Handy–Bessis bounds for the asymmetric double well 0.1x⁶ − 0.25x⁵ + x⁴ − 2x² + x

A particle on the whole line has H = ½p² + V, with V = 0.1x⁶ − 0.25x⁵ + x⁴ − 2x² + x and ħ = m = 1. V has a local minimum of −1.67 at x ≈ −0.942; a local minimum of −0.161 at x ≈ 0.934; a local maximum of 0.129 at x ≈ 0.268. Bound the lowest level, E₀.

Bounds, including derived ones, are rounded outwards (lower ones down, upper ones up). Widths come from the printed numbers.

The lowest state has no node, so μₜ = ∫xᵗψ dx are the moments of a positive measure. For a test function h, (H − E)h = R with
  R = −0.5h″ + (0.1x⁶ − 0.25x⁵ + x⁴ − 2x² + x − E)h.
At E = E₀, ∫Rψ dx = 0. Taking h = xᵗ gives
  0.1μₜ₊₆ − 0.25μₜ₊₅ + μₜ₊₄ − 2μₜ₊₂ + μₜ₊₁ − Eμₜ − 0.5t(t − 1)μₜ₋₂ = 0
With μ₀ = 1, in terms of E, μ₁, μ₂, μ₃, μ₄ and μ₅,
  μ₆ = 10E − 10μ₁ + 20μ₂ − 10μ₄ + 2.5μ₅
  μ₇ = 25E − 25μ₁ + 10Eμ₁ + 40μ₂ + 20μ₃ − 25μ₄ − 3.75μ₅
  μ₈ = 10 − 37.5E + 37.5μ₁ + 25Eμ₁ − 100μ₂ + 10Eμ₂ + 40μ₃ + 57.5μ₄ − 34.375μ₅
  μ₉ = (400 − 5500E + 5980μ₁ − 600Eμ₁ − 10400μ₂ + 400Eμ₂ − 1600μ₃ + 160Eμ₃ + 6140μ₄ − 455μ₅)/16

Their Hankel matrix must be positive. For instance,
  μ₄μ₆ − μ₅² = 10Eμ₄ − 10μ₁μ₄ + 20μ₂μ₄ − 10μ₄² + 2.5μ₄μ₅ − μ₅² ≥ 0
Where that fails, some h has R > 0, which the integral above forbids at E₀. At E = −0.8,
  h = x⁶ − 2x⁵ − 6x⁴ + 10x³ + 10x² − 5x + 21
  h″ = 30x⁴ − 40x³ − 72x² + 60x + 20
  R = 0.1x¹² − 0.45x¹¹ + 0.9x¹⁰ + 0.5x⁹ − 9.5x⁸ + 12x⁷ + 24.15x⁶ − 37.85x⁵ − 8.8x⁴ + 48x³ − 3x² − 13x + 6.8
R is positive, with minimum 0.93 at x ≈ −0.916. As h > 0 too, the local energy E + R/h exceeds E, and E₀ > −0.8 (Barta).
At E = 0.2,
  h = x⁸ − 10x⁶ + 6x⁵ + 28x⁴ − 39x³ + 15x² + 66x − 90
  h″ = 56x⁶ − 300x⁴ + 120x³ + 336x² − 234x + 30
  R = 0.1x¹⁴ − 0.25x¹³ + 3.1x¹¹ − 10.7x¹⁰ − 3.9x⁹ + 59.05x⁸ − 58.15x⁷ − 86.5x⁶ + 193.3x⁵ − 14.6x⁴ − 169.2x³ + 75x² + 13.8x + 3
R is positive, with minimum 2.4 at x ≈ −1.33. Here h changes sign at x ≈ −1.61 and 1.34. Kept only where h < 0, so that hR < 0, the test function is a trial state of energy below E, so E₀ < 0.2.
The table has the best bounds found as more moments are used, each with an exactly checked h. Diagonalization guides the search for E. The interval's width is relative to the first excitation energy, E₁ − E₀ ≈ 1.27.

moments up to | matrix size | E₀ | width | seconds
x⁶ | 4 | ≥ −1.69 | — | 0.02
x⁸ | 5 | ≥ −1.69 | — | 0.02
x¹⁰ | 6 | ≥ −1.25 | — | 0.02
x¹² | 7 | [−0.60, 0.62] | 0.96 | 0.03
x¹⁴ | 8 | [−0.59, 0.09] | 0.54 | 0.03
x¹⁶ | 9 | [−0.39, −0.05] | 0.27 | 0.04
x²⁰ | 11 | [−0.265, −0.197] | 0.054 | 0.06
x²⁴ | 13 | [−0.2228, −0.211] | 0.0093 | 0.09
x²⁸ | 15 | [−0.2201, −0.2181] | 0.0016 | 0.1
x³² | 17 | [−0.21938, −0.21909] | 2.3×10⁻⁴ | 0.2
x⁴⁰ | 21 | [−0.2191680, −0.2191618] | 4.9×10⁻⁶ | 0.3

Any positive factor may multiply both the measure and the test function, which changes the recursion. With moments up to x²⁰, and factors scaled to the diagonalized state's size:

factor | E₀ | width
exp(−0.2x²) | [−0.239, −0.200] | 0.031
exp(−0.5x²) | [−0.2239, −0.204] | 0.016
exp(−x²) | [−0.225, −0.2168] | 0.0065
exp(−0.1x⁴) | [−0.2230, −0.2179] | 0.0040
exp(−0.2x⁴) | ≤ −0.2171 | —
exp(−0.5x⁴) | ≤ −0.212 | —

With the factor exp(−0.1x⁴),
  R = −0.5h″ + 0.4x³h′ + (0.02x⁶ − 0.25x⁵ + x⁴ − 1.4x² + x − E)h
  0.02μₜ₊₆ − 0.25μₜ₊₅ + μₜ₊₄ + 0.2(2t − 7)μₜ₊₂ + μₜ₊₁ − Eμₜ − 0.5t(t − 1)μₜ₋₂ = 0
At E = −0.4,
  h = x⁶ − x⁵ − 5x⁴ + 7x³ + 4x² − 13x + 17.2
  h′ = 6x⁵ − 5x⁴ − 20x³ + 21x² + 8x − 13
  h″ = 30x⁴ − 20x³ − 60x² + 42x + 8
  R = 0.02x¹² − 0.27x¹¹ + 1.15x¹⁰ + 0.39x⁹ − 5.67x⁸ + 6.14x⁷ + 5.994x⁶ − 24.1x⁵ + 4.8x⁴ + 29.8x³ − 5.48x² − 9x + 2.88
R is positive, with minimum 0.22 at x ≈ 0.410. Also h > 0, so E₀ > −0.4.
At E = −0.1,
  h = x⁸ + x⁷ − 8x⁶ + 26x⁴ − 24x³ − 10x² + 60x − 63
  h′ = 8x⁷ + 7x⁶ − 48x⁵ + 104x³ − 72x² − 20x + 60
  h″ = 56x⁶ + 42x⁵ − 240x⁴ + 312x² − 144x − 20
  R = 0.02x¹⁴ − 0.23x¹³ + 0.59x¹² + 3x¹¹ − 5.68x¹⁰ − 4.58x⁹ + 24.9x⁸ − 28.2x⁷ − 49.86x⁶ + 85.55x⁵ + 41.6x⁴ − 72.4x³ − 8.8x² + 15x + 3.7
R is positive, with minimum 0.46 at x ≈ −0.302. Here h changes sign at x ≈ −1.98 and 1.39, so E₀ < −0.1.

moments up to | E₀ with this factor | width | seconds
x⁶ | ≥ −1.23 | — | 0.01
x⁸ | [−1.17, 0.47] | 1.3 | 0.02
x¹⁰ | [−0.86, 0.28] | 0.90 | 0.02
x¹² | [−0.34, 0.22] | 0.44 | 0.03
x¹⁴ | [−0.33, −0.14] | 0.15 | 0.04
x¹⁶ | [−0.253, −0.194] | 0.046 | 0.04
x²⁰ | [−0.2230, −0.2179] | 0.0040 | 0.06
x²⁴ | [−0.21928, −0.21892] | 2.8×10⁻⁴ | 0.09
x²⁸ | [−0.219172, −0.219150] | 1.7×10⁻⁵ | 0.1
x³² | [−0.2191667, −0.21916547] | 9.7×10⁻⁷ | 0.2
x⁴⁰ | [−0.21916578, −0.21916577] | 7.9×10⁻⁹ | 0.4

Let E* be the lowest level for V = 0.1x⁶ − 0.25x⁵ + x⁴ − 2x² + 0.5x. With test functions exp(−0.1x⁴) h,
  R = −0.5h″ + 0.4x³h′ + (0.02x⁶ − 0.25x⁵ + x⁴ − 1.4x² + 0.5x − E)h
  0.02μₜ₊₆ − 0.25μₜ₊₅ + μₜ₊₄ + 0.2(2t − 7)μₜ₊₂ + 0.5μₜ₊₁ − Eμₜ − 0.5t(t − 1)μₜ₋₂ = 0
  μ₆ = 50E − 25μ₁ + 70μ₂ − 50μ₄ + 12.5μ₅
  μ₇ = 625E − 312.5μ₁ + 50Eμ₁ + 850μ₂ + 50μ₃ − 625μ₄ + 106.25μ₅
  μ₈ = 50 + 5312.5E − 2656.25μ₁ + 625Eμ₁ + 7125μ₂ + 50Eμ₂ + 600μ₃ − 5282.5μ₄ + 703.125μ₅
At E = −0.2,
  h = x⁶ − x⁵ − 5x⁴ + 6x³ + 2x² − 7x + 28
  h′ = 6x⁵ − 5x⁴ − 20x³ + 18x² + 4x − 7
  h″ = 30x⁴ − 20x³ − 60x² + 36x + 4
  R = 0.02x¹² − 0.27x¹¹ + 1.15x¹⁰ + 0.37x⁹ − 5.46x⁸ + 5.26x⁷ + 3.01x⁶ − 17.9x⁵ + 13.8x⁴ + 19.2x³ − 12.3x² − 5.4x + 3.6
R is positive, with minimum 0.57 at x ≈ −0.769. Also h > 0, so E* > −0.2.
At E = 0.4,
  h = x² − x − 3
  h′ = 2x − 1
  h″ = 2
  R = 0.02x⁸ − 0.27x⁷ + 1.19x⁶ − 0.25x⁵ − 3.6x⁴ + 1.5x³ + 3.3x² − 1.1x + 0.2
R is positive, with minimum 0.11 at x ≈ 0.158. Here h changes sign at x ≈ −1.30 and 2.30, so E* < 0.4.
Moments up to x⁴⁰ put E* in [−0.05675960, −0.05675959], and E* − E₀ in [0.16240617, 0.16240619].